Enclosing the natural occupation numbers of triplet NF

NF has a bond of 1.32 Å, with z pointing from N to F. Ĥ is the Coulomb Hamiltonian of 12 electrons (4 more are frozen) in 8 orbitals: 3σ² 4σ² 1π⁴ 5σ² 2π² of Hartree–Fock (ROHF) in cc-pVTZ, and the virtual combination closest to the STO-3G space. Its rounded integrals define a finite-basis problem, not the continuum one. Energies are in mEh, with totals counted from E(ROHF) = −153.827 Eh. The spin-averaged Fock levels are 3σ −1690 (82% on F), 4σ −1030 (60% on N), 1π −732 (94% on F), 5σ −674 (59% on N), 2π −189 (94% on N) and 6σ 459 (64% on N). Percentages are uncertified weights of orbitals on atoms and, below, of vectors in excitations i → a of the ROHF determinant (only the largest are listed).

ψ is the lowest of 96 ³A₂ states (in C₂v), and n₁ ≥ … ≥ n₈ are the eigenvalues of its spin-summed one-electron density matrix. Given sharp floors L under its energy and β under the next level, bound them from the energies E and occupations of trial states φ: Ritz vectors in the Hartree–Fock determinant's Krylov spaces. Bounds are rounded outwards. Widths are taken from the printed bounds; other table entries, intermediate steps and diagnostics use unrounded values.

The margin (±) from Weyl's inequality is rounded up.

The second ³A₂ level (88% 1π → 2π), rounded down, is β = 333. A verified Cholesky factorization of Ĥ − β plus a rank-one term proves that only ψ lies below it (this step needs the whole matrix, and is not timed below). A converged Temple bound gives L ≈ −48.707. By Eckart, the angle between φ and ψ has sin²θ ≤ (E − L)/(β − L). Half of any orbital's occupation is a probability, sin²α, and no measurement separates two states by more than their angle, so α moves by at most θ. By min–max this holds for each n_k.

Krylov 4 lies 1.2335 above L, so θ ≤ arcsin √(1.2335/381.707) ≈ 0.05688. Its n₈ = 0.0440 has α = 0.1489, so ψ's lies between 2 sin²(0.1489 − θ) and 2 sin²(0.1489 + θ), in [0.016, 0.084]. Its n₅ = 1.9626 has α = 1.4337, so ψ's lies between 2 sin²(1.4337 − θ) and 2 sin²(1.4337 + θ), in [1.925, 1.988]. Weyl's inequality with the trace distance gives only n₈ = 0.0440 ± 0.114, which does not even prove it positive. The last column divides by the uncertified true n₈ = 0.0437.
φ | dimension | ms to find φ | E − L | θ ≤ | true θ (uncertified) | n₅ of φ | of ψ | n₈ of φ | of ψ | width/n₈
ROHF | 1 | <0.1 | 48.7 | 0.366 | 0.19 | 2 | [1.744, 2] | 0 | [0, 0.256] | 5.9
Krylov 2 | 2 | 0.2 | 8.25 | 0.148 | 0.095 | 1.9748 | [1.867, 2] | 0.0303 | [0, 0.144] | 3.3
Krylov 4 | 4 | 0.3 | 1.23 | 0.0569 | 0.048 | 1.9626 | [1.925, 1.988] | 0.0440 | [0.016, 0.084] | 1.6
Krylov 6 | 6 | 0.4 | 0.275 | 0.0269 | 0.022 | 1.9631 | [1.947, 1.977] | 0.0443 | [0.029, 0.062] | 0.76
Krylov 8 | 8 | 0.5 | 0.0386 | 0.0101 | 0.0068 | 1.9632 | [1.957, 1.969] | 0.0438 | [0.038, 0.050] | 0.27
Krylov 12 | 12 | 0.6 | 0.000230 | 0.000776 | 0.00046 | 1.9632 | [1.96275, 1.96360] | 0.0437 | [0.04327, 0.04419] | 0.021

With Krylov 12's θ ≤ 0.000776:
occupation | φ's natural orbital | in φ | α | in ψ
n₁ | 88% 3σ | 1.99964 | 1.55735 | [1.999595, 1.999680]
n₂ | 79% 4σ | 1.99414 | 1.51666 | [1.99397, 1.99432]
n₃, n₄ | 100% 1π | 1.99252 | 1.50962 | [1.99233, 1.99272]
n₅ | 76% 5σ | 1.96318 | 1.43468 | [1.96275, 1.96360]
n₆, n₇ | 100% 2π | 1.00713 | 0.78896 | [1.0055, 1.0087]
n₈ | 100% 6σ | 0.04373 | 0.14841 | [0.04327, 0.04419]

Between 0.02 and 1.98, a common rule for choosing active orbitals, lie n₅ to n₈, and provably no others. Lowering L by 0.1 would widen n₈ to [0.034, 0.054], by 1 to [0.018, 0.079] and by 10 to [0, 0.185].

Varying N–F, with new orbitals, Krylov 12 gives:
N–F | E − L | β − L | θ ≤ | n₅ of φ | of ψ | n₈ of φ | of ψ
1.32 Å | 0.000230 | 382 | 0.000776 | 1.9632 (5σ) | [1.96275, 1.96360] | 0.0437 (6σ) | [0.04327, 0.04419]
1.50 Å | 0.00184 | 304 | 0.00247 | 1.9315 (5σ) | [1.9297, 1.9334] | 0.0758 (6σ) | [0.0739, 0.0777]
1.80 Å | 0.00609 | 202 | 0.00550 | 1.8330 (5σ) | [1.826, 1.839] | 0.1737 (6σ) | [0.167, 0.180]
2.10 Å | 0.0322 | 140 | 0.0152 | 1.6666 (5σ) | [1.643, 1.689] | 0.3382 (6σ) | [0.315, 0.362]

So n₈ rises at each step from 1.32 Å to 2.10 Å.